Positive kernels for the spin-½ chain with Ising couplings 1/r² and a transverse field

Each site n ∈ ℤ has a spin Sₙ of length ½ (ħ = 1), and

H = Σₙ Σᵣ J(r) SˣₙSˣₙ₊ᵣ + Σₙ [−0.75 Sᶻₙ],

with J(r) = 1/r² for every r ≥ 1. Bound the ground-state energy per site, e, with no cut-off on the range.

Bounds are rounded outwards (lower ones down, upper ones up), and each term of a lower bound, such as the self-energy, is rounded down. Gaps and percentages come from the printed numbers.

For a block of ℓ adjacent spins with total spin T, let Q(ℓ) = (Tˣ)² ≥ 0. Summed over positions, it holds each pair at distance r < ℓ with weight 2(ℓ − r), and each (Sˣₙ)² with weight ℓ. Since J = 1, 1/4, 1/9, 1/16, 1/25, 1/36, … is convex, the numbers a(ℓ) = [J(ℓ − 1) − 2J(ℓ) + J(ℓ + 1)]/2 are positive: a(4) = 47/3600, a(5) = 37/7200, a(6) ≈ 0.00243, a(7) ≈ 0.00129, …. Per site, the sum of a(ℓ)Q(ℓ) over ℓ ≥ 4 is ½G(0) (Sˣₙ)² + Σᵣ G(r) SˣₙSˣₙ₊ᵣ, where G equals J for r ≥ 3 and continues inwards along a straight line, G(2) = 23/144, G(1) = 5/24 and G(0) = 37/144. G is called a positive kernel because this operator is nonnegative. Odd blocks have half-integer spin and Q ≥ 1/4, so it is even at least (1/4)[a(5) + a(7) + …] ≥ 0.0018.

Taking that operator out of H leaves J − G = 19/24 at r = 1 and 13/144 at r = 2, the short-range terms, and the self-energy −(37/288) (Sˣₙ)² = −37/1152. Apart from that constant, this is the sum of the translates of

K = (19/48) (Sˣ₁Sˣ₂ + Sˣ₂Sˣ₃) + (13/144) Sˣ₁Sˣ₃ − (1/4) (Sᶻ₁ + Sᶻ₂ + Sᶻ₃),

and so at least K's lowest level per site. The sectors of K begin at −0.41041 for even parity of the number of steps down from all spins up and −0.264 for odd. So e ≥ −0.4105 − 0.0322 + 0.0018 = −0.4409.

A matrix-product state of bond dimension 24, with blocks of over 49 spins bounded piecewise by Cauchy–Schwarz, gives e ≤ −0.4110. It has ⟨Q(4)⟩ = 0.63, ⟨Q(5)⟩ = 0.76, ⟨Q(6)⟩ = 0.89, ⟨Q(7)⟩ = 1.01 and ⟨Q(12)⟩ = 1.65. Its Σ a(ℓ)[⟨Q(ℓ)⟩ − min Q(ℓ)] over 4 ≤ ℓ ≤ 49 is 0.0173, which is 58% of the gap from −0.4110 down to −0.4409.

Using only blocks with ℓ ≥ 6 gives G(0), …, G(4) ≈ 0.1011, 0.0889, 0.0767, 0.0644, 0.0522, so J − G ≈ 0.9111, 0.1733, 0.0467, 0.0103. Sharing each remaining term unevenly among its copies on five spins gives

K = 0.2 Sˣ₁Sˣ₂ + 0.25555 Sˣ₂Sˣ₃ + 0.25555 Sˣ₃Sˣ₄ + 0.2 Sˣ₄Sˣ₅ + 0.05 Sˣ₁Sˣ₃ + 0.0733 Sˣ₂Sˣ₄ + 0.05 Sˣ₃Sˣ₅ + 0.02335 Sˣ₁Sˣ₄ + 0.02335 Sˣ₂Sˣ₅ + 0.0103 Sˣ₁Sˣ₅ − 0.35 Sᶻ₂ − 0.05 Sᶻ₃ − 0.35 Sᶻ₄.

The sectors of K begin at −0.4069 for even parity and −0.4069 for odd. So e ≥ −0.4069 − 0.0127 (self-energy) + 0.0005 (odd blocks) − 0.0001 (rounding of the couplings) = −0.4192.

Below, couplings that fit in a cluster are bounded by minimizing over density matrices with equal left and right marginals. The longer ones are each set to their least value, −0.25 J(r), or absorbed in a kernel that equals J at those distances. It is the straight line, or an optimized one that may hold any squares of weighted sums of 25 adjacent spins and reweight the odd blocks. A gap is the distance to −0.4110 as a fraction of |e| ≈ 0.4110.

spins | ΣJ beyond the cluster | bond by bond | gap | straight line | gap | optimized | gap | its time
3 | 0.39 | −0.518 | 26% | −0.431 | 4.9% | −0.426 | 3.6% | 0.1 s
4 | 0.28 | −0.489 | 19% | −0.423 | 2.9% | −0.4210 | 2.4% | 0.1 s
5 | 0.22 | −0.470 | 14% | −0.4185 | 1.8% | −0.4169 | 1.4% | 0.1 s
6 | 0.18 | −0.460 | 12% | −0.4164 | 1.3% | −0.4154 | 1.1% | 0.2 s
7 | 0.15 | −0.452 | 10% | −0.4153 | 1.0% | −0.4143 | 0.80% | 1 s

Altogether −0.4143 ≤ e ≤ −0.4110. The lower bound comes from the table's optimized entry for seven spins, by a separate certificate that is not printed. On seven spins the optimized kernel leaves a gap of 0.0033, 12 times smaller than the 0.0410 from bounding far bonds one by one. The kernels there, and the uncertified means of SˣₙSˣₙ₊ᵣ, are:

r | J | straight-line G | optimized G | mean with the optimized G | in the trial state
0 | – | 0.054 | 0.036 | – | –
1 | 1.0 | 0.049 | 0.031 | −0.070 | −0.071
2 | 0.25 | 0.044 | 0.025 | 0.016 | 0.018
3 | 0.11 | 0.040 | 0.021 | −0.006 | −0.008
4 | 0.063 | 0.035 | 0.020 | −0.006 | 0.002
5 | 0.040 | 0.030 | 0.020 | 0.016 | −0.001
6 | 0.028 | 0.025 | 0.022 | −0.070 | 0.0002